Band bottom of a base-centred orthorhombic array of quantum dots with space group Cmcm

A particle in the infinite continuum has H = −∇²/(4π²) + V. The cell is spanned by perpendicular vectors of lengths 1, 0.8 and 1.25, with the extra translation (1/2, 1/2, 0). With centres in fractional coordinates, V = −0.4 in balls of radius 0.27 centred at (0, 0.45, 3/4) and (0, 0.55, 1/4); and V = 0 elsewhere. Bound its least energy E₀.

Bounds are rounded outwards (lower ones down, upper ones up), and each term in a sum's upper bound is rounded up. Percentage widths come from the printed numbers.

The balls fill f = 4×(4π/3)×0.27³ ≈ 0.3297918 of the cell. So ⟨V⟩ ≈ −0.1319167, its variance is σ² ≈ 0.035365, and −0.4 ≤ E₀ ≤ −0.13191. Wave vectors are listed in the reciprocal basis, so exp(2πi G·r) is periodic for integers G = (h, j, l) with h + j even, and |G|² = h² + 1.5625j² + 0.64l². The ground state is periodic, and every wave but the constant has kinetic energy t = |G|² ≥ 0.64. Temple's bound is ⟨V⟩ − σ²/(0.64 − 0.4 − ⟨V⟩) ≥ −0.2271. Capping all those t at 0.64 lowers H to 0.64 + V minus 0.64 times the projector on the constant. So E is a lower bound if 0.64 + V − E is positive, with harmonic mean at least 0.64. At E = −0.19437 that mean is 1/(0.3297918/0.43437 + 0.6702082/0.83437) ≈ 0.640003.

The Fourier coefficients are V(G) = V f F S, where F = 3(sin x − x cos x)/x³ at x = 2π|G| × radius, and S is the mean of exp(−2πi G·r) over the centres. Let w sum |V(G)|² over a set of equivalent G, so that by Parseval the w total σ². Among the first shells, it vanishes for (0, 0, 1), (2, 0, 1) and (0, 0, 3). Off the constant, H ≥ t − 0.4, so by the Schur complement any E below 0.24 with Σ w/(t − 0.4 − E) ≤ ⟨V⟩ − E is a lower bound. Try E = −0.14323, with F and w calculated from unrounded values:

G | count | t | x | F | S | w | w/(t − 0.25677) ≤
(0, 0, 2) | 2 | 2.56 | 2.71 | 0.433 | −1 | 0.006518 | 0.002830
(1, 1, 0) | 4 | 2.5625 | 2.72 | 0.432 | −0.951 | 0.011768 | 0.005104
(1, 1, 1) | 8 | 3.2025 | 3.04 | 0.335 | 0.309 | 0.001492 | 0.000507
(2, 0, 0) | 2 | 4 | 3.39 | 0.233 | 1 | 0.001895 | 0.000507
(1, 1, 2) | 8 | 5.1225 | 3.84 | 0.122 | 0.951 | 0.001869 | 0.000385

The remaining 0.01182, or 33% of σ², has t ≥ 6.25 and adds at most 0.001973. The total, 0.011306, is under ⟨V⟩ − E ≥ 0.011313, so E₀ ≥ −0.14323, which beats −0.19437.

In real space, cut out a ball of radius 0.315 around each dot, with a free (Neumann) wall, which can only lower the energy. These don't overlap, and H ≥ 0 between them. At E = −0.25531 the radial solution sin(qr)/r has q ≈ 2.390, no node, and u′/u ≈ −0.5290 at r = 0.27. The outer solution, with decay rate 3.175 and no slope at the wall, has the lower value −0.5292 there. Joined, they make a positive u with Hu ≥ Eu, so E₀ ≥ −0.25531, which is no better than −0.14323.

Now keep all waves below t = Λ, and write [g] for a function's matrix in them. Schur's bound subtracts ([V²] − [V]²)/(Λ − 0.4 − E) from [V]. Capping the kinetic energy at Λ replaces [V] by [1/(Λ + V − E)]⁻¹ − Λ + E, since a positive g is at least [1/g]⁻¹. Either way, E is a lower bound if t plus that matrix has no eigenvalue below E.

waves | Λ | Ritz (upper) | Schur | capped | width/(⟨V⟩ − E₀) | time
1 | 0.640 | −0.131 | −0.211 | −0.195 | 688% | 4 ms
17 | 4 | −0.1396 | −0.1442 | −0.1439 | 46% | 5 ms
43 | 8.32 | −0.1407 | −0.1422 | −0.1422 | 16% | 8 ms
157 | 17.6 | −0.14112 | −0.14152 | −0.14151 | 4.2% | 44 ms
399 | 33.3 | −0.14118 | −0.14134 | −0.14134 | 1.7% | 0.3 s
979 | 61.6 | −0.141214 | −0.141276 | −0.141276 | 0.67% | 2.6 s

So −0.141276 ≤ E₀ ≤ −0.141214. The table's percentages take ⟨V⟩ − E₀ as 0.0092973. From 157 waves on, the width falls about as Λ^−1.5. The Ritz state has kinetic energy 0.0096, and 38% of its weight in the balls, which fill 33%.

Second-order perturbation theory has Σw/t ≈ 0.002546 + 0.004592 + 0.000466 + 0.000474 + 0.000365, plus at most 0.001892. Its energy, in [−0.14226, −0.14035], isn't placed on either side of E₀ by these bounds.

At other strengths:

V scaled by | ⟨V⟩ | capped, one wave | E₀ from 399 waves
−1 | 0.13192 | 0.08875 | [0.12319, 0.12334]
0.25 | −0.03298 | −0.03661 | [−0.033553, −0.033543]
1 | −0.13192 | −0.19437 | [−0.14134, −0.14118]
4 | −0.52767 | −1.23373 | [−0.6904, −0.6878]